The equation of state of the attractive Hubbard model on the two-leg ladder with flux π

Spin-½ electrons move on an infinite one-dimensional lattice with sites A and B in each cell. Each cell's bonds, with the far end's cell offset in brackets, are of two types:
  α: A–A(1), with t = 1; B–B(1), with t = −1
  β (rungs): A–B, with t = 1.5
Each site has three bonds.

  H = −Σ_bonds t T_ij + Σ_sites U d_i,

with T_ij = Σ_σ (c†_iσ c_jσ + h.c.), n_i = n_i↑ + n_i↓ and d_i = n_i↑ n_i↓. Here U = −8. Let e(n) be the ground-state energy per site at n electrons per site. What do bounds on it prove about the chemical potential, the charge gap at n = 1 and phase separation?

Bounds are rounded outwards (lower ones down, upper ones up), and the lines' intercepts down; a tiny safety margin can shift even round values. Percentages come from the printed numbers.

Lower bounds come from Anderson's argument. In a symmetry-averaged state equivalent terms have equal means, so one cell of H − μ Σ n_i has the same mean as any cluster operator h with the same total coefficient for each type of term. That mean is at least the lowest level of h over all particle numbers. All sites are equivalent. Symmetries may change signs of c, so within a type a hopping on a bond of opposite t counts with a minus sign. The coefficients are optimized on the sites A0 A1 B1 A2, and then on A0 B0 A1 B1 A2 B2 A3 B3, there with T_ij and S_i·S_j allowed on further pairs (S_i the spin at i), in 8 s a point. Sites are named by position, so B1 is site B of cell 1. Upper bounds are from matrix-product states of bond dimension up to 56. The gap between the two is given relative to the energy that the upper bound gains over uncorrelated sites, filled at random so as to minimize just the on-site terms.

At n = 1, with sites numbered from 1 as listed, the coefficients on four sites, at μ = −4, round to
  h = −2(T_12 + T_24)/2 − 1.5 T_23 − 13.78 d_2 − 2.22 d_3 + 6.89 n_2 + 1.11 n_3.
With 0, 1, 2, … electrons the lowest levels are about 0.00, −0.35, −1.679, −1.679, −1.679, −1.679, −1.679, −0.35, 0.00. The proved minimum gives e ≥ [−1.6793 − 4 × 2]/2 ≥ −4.8397.

The table's other lower bounds, including all those on 8 sites, come from separate certificates that are not shown. Unless stated otherwise, what follows uses the better lower bound in each row. Each certificate holds at every density, as a line of slope μ below e(n).
n | lower bound, 4 sites | lower bound, 8 sites | upper bound | uncorrelated sites | gap | the better bound's line
1/6 | −0.8934 | −0.8187 | −0.8136 | −0.6667 | 3.5% | −0.0001 − 4.912n
1/4 | −1.3401 | −1.2281 | −1.2182 | −1.0000 | 4.5% | −0.0001 − 4.912n
1/2 | −2.6798 | −2.4351 | −2.4163 | −2.0000 | 4.5% | −0.0516 − 4.767n
3/4 | −3.8047 | −3.6120 | −3.5872 | −3.0000 | 4.2% | −0.1463 − 4.621n
1 | −4.8397 | −4.7452 | −4.7322 | −4.0000 | 1.8% | −0.7392 − 4.006n
7/6 | −5.4912 | −5.3290 | −5.3044 | −4.6667 | 3.9% | −1.3612 − 3.401n
5/4 | −5.8047 | −5.6120 | −5.5872 | −5.0000 | 4.2% | −1.4045 − 3.366n
Exactly, e(0) = 0 and e(2) = −8.

Since e is convex, its slopes on either side of n lie between those of any chords to a lower and a higher density. The best chords give:
  n = 1/6: μ ≥ (−0.8187 − 0)/(1/6) ≥ −4.92 and μ ≤ (−1.2182 + 0.8187)/(1/12) ≤ −4.79
  n = 1/4: μ ≥ (−1.2281 − 0)/0.25 ≥ −4.92 and μ ≤ (−2.4163 + 1.2281)/0.25 ≤ −4.75
  n = 1/2: μ ≥ (−2.4351 + 0.8136)/(1/3) ≥ −4.87 and μ ≤ (−3.5872 + 2.4351)/0.25 ≤ −4.60
  n = 3/4: μ ≥ (−3.6120 + 2.4163)/0.25 ≥ −4.79 and μ ≤ (−4.7322 + 3.6120)/0.25 ≤ −4.48
  n = 1: μ ≥ (−4.7452 + 3.5872)/0.25 ≥ −4.64 and μ ≤ (−5.5872 + 4.7452)/0.25 ≤ −3.36
  n = 7/6: μ ≥ (−5.3290 + 4.7322)/(1/6) ≥ −3.59 and μ ≤ (−8 + 5.3290)/(5/6) ≤ −3.20
  n = 5/4: μ ≥ (−5.6120 + 4.7322)/0.25 ≥ −3.52 and μ ≤ (−8 + 5.6120)/0.75 ≤ −3.18
The charge gap at n = 1, the jump of the slope, is at most −3.36 + 4.64 = 1.28. Chords cannot show that it is positive.

If two densities coexist, e is linear between them. That rules out these pairs, and any that enclose them:
  0 and 1/2: mixed with weights 2/3 and 1/3, they have energy at least −0.8117, but e(1/6) ≤ −0.8136;
  1/6 and 3/4: mixed with weights 3/7 and 4/7, they have energy at least −2.4149, but e(1/2) ≤ −2.4163;
  1/4 and 1: mixed with weights 2/3 and 1/3, they have energy at least −2.4005, but e(1/2) ≤ −2.4163;
  3/4 and 7/6: mixed with weights 2/5 and 3/5, they have energy at least −4.6422, but e(1) ≤ −4.7322;
  1 and 2: mixed with weights 3/4 and 1/4, they have energy at least −5.5589, but e(5/4) ≤ −5.5872.

At a given μ the density minimizes e − μn. A line a + sn and a trial value Φ of e − μn then require a + (s − μ)n ≤ Φ.
  At μ = −4.6 the state with n = 3/4 reaches −0.1372, so n ≥ (−0.1372 + 0.0516)/(−4.767 + 4.6) ≥ 0.51 and n ≤ (−0.1372 + 0.7392)/(−4.006 + 4.6) ≤ 1.02.
  At μ = −4.3 the state with n = 1 reaches −0.4322, so n ≥ (−0.4322 + 0.1463)/(−4.621 + 4.3) ≥ 0.89 and n ≤ (−0.4322 + 1.3612)/(−3.401 + 4.3) ≤ 1.04.
  At μ = −4 the state with n = 1 reaches −0.7322, so n ≥ (−0.7322 + 0.1463)/(−4.621 + 4) ≥ 0.94 and n ≤ (−0.7322 + 1.3612)/(−3.401 + 4) ≤ 1.06.
  At μ = −3.7 the state with n = 1 reaches −1.0322, so n ≥ (−1.0322 + 0.1463)/(−4.621 + 3.7) ≥ 0.96 and n ≤ (−1.0322 + 1.3612)/(−3.401 + 3.7) ≤ 1.11.